A sum of squares for two coupled anharmonic coordinates

(a) A particle in two dimensions has H = −∇² + V with V = 4x⁴ + x³y/4 + 2y⁴ (ħ²/2m = 1). E₀ is its lowest energy. Enclose E₀ between a sum of squares and a Gaussian.
(b) As in (a), with V = 4x⁴ + x³y/2 + 2y⁴.

Bounds are rounded outwards (lower ones down, upper ones up). Gaps and percentages come from the rounded numbers as printed.

(a) For any real vector field W, H = ΣAᵢ†Aᵢ + U with Aᵢ = ∂ᵢ + Wᵢ and U = V + div W − |W|². So E₀ ≥ min U.

W = (3x/2, 3y/2) has div W = 3 and |W|² = 9x²/4 + 9y²/4, so
  U = 4x⁴ + x³y/4 + 2y⁴ − 9x²/4 − 9y²/4 + 3
    = 4(x² + xy/32 − y²/16 − 9/32)² + (127/64)(xy/254 + y² − 153/254)² + (63/127)(xy + 9/112)² + 3513/1792
and E₀ ≥ 3513/1792 > 1.96.

W = (5x/3, 4y/3) has div W = 3 and |W|² = 25x²/9 + 16y²/9, so
  U = 4x⁴ + x³y/4 + 2y⁴ − 25x²/9 − 16y²/9 + 3
    = 4(x² + xy/32 − y²/16 − 25/72)² + (127/64)(xy/254 + y² − 562/1143)² + (63/127)(xy + 2/21)² + 1153/567
and E₀ ≥ 1153/567 > 2.03.

Upper bound. Let ψ² be Gaussian with covariance C = [[α, κ], [κ, β]] and mean 0, so that its kinetic energy is tr C⁻¹/4. Here ⟨V⟩ = 12α² + 3ακ/4 + 6β². With α = 1/4, β = 1/4 and κ = 0, E₀ ≤ (1 + 1) + (3/4 + 3/8) = 25/8 < 3.13.

So 2.03 ≤ E₀ ≤ 3.13, a gap of 36% of the zero-point energy. Numerically (uncertified) E₀ ≈ 3.019. On the same scale the lower bounds 1.96 and 2.03 miss it by 35% and 33%, and the upper by 3.7%.

(b) W = (3x/2, 3y/2) has div W = 3 and |W|² = 9x²/4 + 9y²/4, so
  U = 4x⁴ + x³y/2 + 2y⁴ − 9x²/4 − 9y²/4 + 3
    = 4(x² + xy/16 − y²/16 − 9/32)² + (127/64)(xy/127 + y² − 153/254)² + (123/254)(xy + 27/164)² + 2559/1312
and E₀ ≥ 2559/1312 > 1.95.

W = (3x/2, 5y/4) has div W = 11/4 and |W|² = 9x²/4 + 25y²/16, so
  U = 4x⁴ + x³y/2 + 2y⁴ − 9x²/4 − 25y²/16 + 11/4
    = 4(x² + xy/16 − y²/32 − 9/32)² + (511/256)(2xy/511 + y² − 209/511)² + (479/2044)(xy + 601/1916)² + 63661/30656
and E₀ ≥ 63661/30656 > 2.07.

Upper bound. Here ⟨V⟩ = 12α² + 3ακ/2 + 6β². With α = 1/4, β = 1/4 and κ = 0, E₀ ≤ (1 + 1) + (3/4 + 3/8) = 25/8 < 3.13.

So 2.07 ≤ E₀ ≤ 3.13, a gap of 35% of the zero-point energy. Numerically (uncertified) E₀ ≈ 3.018. On the same scale the lower bounds 1.95 and 2.07 miss it by 35% and 31%, and the upper by 3.7%.